Bose–Hubbard model on the zigzag chain at filling 1

Each site of the infinite zigzag chain (short bonds join i to i + 1, and long bonds i to i + 2) holds any number of bosons, n = b†b. A site has 2 short bonds and 2 long bonds.
H = −Σ_short K_ij − ½ Σ_long K_ij + Σ u_i, with K_ij = b_i†b_j + h.c. and u = 3n(n − 1).
Bound e, the lowest energy per site at mean density ⟨n⟩ = 1.

Bounds and percentage ranges are rounded outwards (lower ends down, upper ends up). Gaps and other percentages come from the printed numbers.

Anderson's bound writes H as a sum of overlapping cluster Hamiltonians h, each at least its lowest level. Single bonds need no chemical potential here. Each h conserves N = Σ n, so small N can be diagonalized (levels at or near the minimum are rounded down, to certified floors). For the tail of large N, h is bounded by a sum of one-site floors, since ±K_ij ≤ n_i + n_j.
A short bond has h = −K₁₂ + (1/3)(u₁ + u₂). On |1, 1⟩, |2, 0⟩ (symmetrized) it is [0, −2; −2, 2]. For N = 0…2 the lowest levels are 0, −1, −1.2361. For whole n the floor is n² − 2n ≥ n − 2 on each end, so h ≥ N − 4, which is at least −1 from N = 3 on.
A long bond has 1/2 times the h of a short bond.
So e ≥ −1.2361 − 0.6181 ≥ −1.855.

For the star of bonds around a site, let h be 0.6u − 0.78n at the centre, plus the mean of 0.29u − 0.12n − K over its 2 short neighbours, plus the mean of 0.11u + 0.05n − 0.5K over its 2 long neighbours. For N = 0…10 the lowest levels are 0, −1.284, −1.797, −2.084, −2.225, −2.2509, −2.148, −1.923, −1.581, −1.12, −0.542. For whole n the floor is 1.8n² − 4.08n ≥ 0.6n − 2.88 on the centre, 0.435n² − 0.995n ≥ 0.6n − 1.45 on each of 2 tips and 0.165n² − 0.39n ≥ 0.6n − 1.485 on each of 2 tips, so h ≥ 0.6N − 8.75, which is at least −2.15 from N = 11 on. The stars add up to H with u replaced by u − 0.85n, so e ≥ 0.85 − 2.2509 ≥ −1.401.

Trial states bound e from above. The best Gutzwiller product of one-site states that was found has probabilities P(0), P(1), … ≈ 0.197, 0.618, 0.174, 0.011, <0.001, … with |⟨b⟩| = 0.89. From its unrounded amplitudes, on-site energy 1.2548 and hopping −2.3885 give e ≤ −1.133. Products of clusters of 2 sites, holding 1/2 of the short bonds, give −1.165. Matrix-product states of bond dimension 2, 4, 8 and 12 give −1.254, −1.282, −1.285 and −1.285.

In the table, a cluster's bonds first have equal weights within a class, each with its share of its ends. Then each u, n and bond gets its own weight. The chemical potential is optimized for every entry. Sectors up to the listed N (lower for a row's smaller clusters) are certified one by one, on symmetric states, which hold the lowest level by Perron–Frobenius. A double star is a bond and every bond that touches it. A star's rim is the bonds among its tips. 'With all neighbours' adds every adjacent site, and all bonds among them. Gaps from the reweighted bounds to −1.285 are relative to T = 2.43, the size of the hopping energy in the matrix-product state.
clusters | sites | N ≤ | states in the largest sector | e ≥ (equal) | e ≥ (reweighted) | gap | seconds
bonds | 2, 2 | 24 | 13 | −1.855 | −1.855 | 23% | 0.2
triangles | 3 | 6 | 16 | −1.588 | −1.588 | 12% | 0.06
two triangles on one bond | 4 | 8 | 85 | −1.473 | −1.464 | 7.4% | 0.1
stars | 5 | 11 | 448 | −1.413 | −1.401 | 4.8% | 0.6
stars with their rims | 5 | 9 | 365 | −1.416 | −1.399 | 4.7% | 0.4
6 consecutive sites | 6 | 13 | 4284 | −1.385 | −1.365 | 3.3% | 2
double stars | 6, 7 | 15 | 27192 | −1.370 | −1.347 | 2.6% | 10
triangles with all neighbours | 7 | 15 | 27192 | −1.366 | −1.344 | 2.4% | 10
bonds with all neighbours | 6, 7 | 15 | 27192 | −1.375 | −1.345 | 2.5% | 11
8 consecutive sites | 8 | 17 | 173052 | −1.353 | −1.331 | 1.9% | 84

Once averaged over the lattice's symmetries, a state has the same ⟨n⟩, ⟨u⟩ and ⟨K⟩ throughout each class, and reweighting exploits that. The optimum of the equally weighted 8 consecutive sites has these uncertified averages:
part | averages | its best share of the class's u or K
α: 2 sites of degree 2 | ⟨n⟩ = 1.00, ⟨u⟩ = 1.00 | 0.03
β: 2 sites of degree 3 | ⟨n⟩ = 1.00, ⟨u⟩ = 1.11 | 0.13
γ: 2 sites of degree 4 | ⟨n⟩ = 1.00, ⟨u⟩ = 1.13 | 0.36
δ: 2 sites of degree 4 | ⟨n⟩ = 1.00, ⟨u⟩ = 1.11 | 0.48
2 short bonds α–β | ⟨K⟩ = 1.70 | 0.04
2 long bonds α–γ | ⟨K⟩ = 1.61 | 0.22
2 short bonds β–γ | ⟨K⟩ = 1.67 | 0.24
2 long bonds β–δ | ⟨K⟩ = 1.57 | 0.30
2 short bonds γ–δ | ⟨K⟩ = 1.64 | 0.46
2 long bonds γ–δ | ⟨K⟩ = 1.54 | 0.48
1 short bond δ–δ | ⟨K⟩ = 1.64 | 0.26
After reweighting, ⟨u⟩ = 1.12 on sites, ⟨K⟩ = 1.66 on short bonds and ⟨K⟩ = 1.58 on long bonds. Leaving the weights of n, of u or of the bonds unoptimized gives −1.340, −1.352 or −1.351. With all weights free, also making equivalent sites agree on every P(n) up to n = 4 is inconclusive, as that search ended with a weaker bound. Thus −1.331 ≤ e ≤ −1.285, and the Gutzwiller bound is too high by 6.2% to 8.2% of T.

With the hopping scaled by s, using reweighted 6 consecutive sites:
s | e ≥ | Gutzwiller e ≤ | its largest |⟨b⟩|
1/4 | −0.064 | 0.000 | 0
1/2 | −0.316 | −0.124 | 0.67
3/4 | −0.782 | −0.569 | 0.83
5/4 | −2.004 | −1.752 | 0.92
3/2 | −2.671 | −2.403 | 0.94
2 | −4.055 | −3.761 | 0.96
As e is concave in s, the true hopping energy at s = 1 is at least (−4.055 + 1.285)/1 = −2.77 and at most (−1.285 + 0.782)/0.25 = −2.012.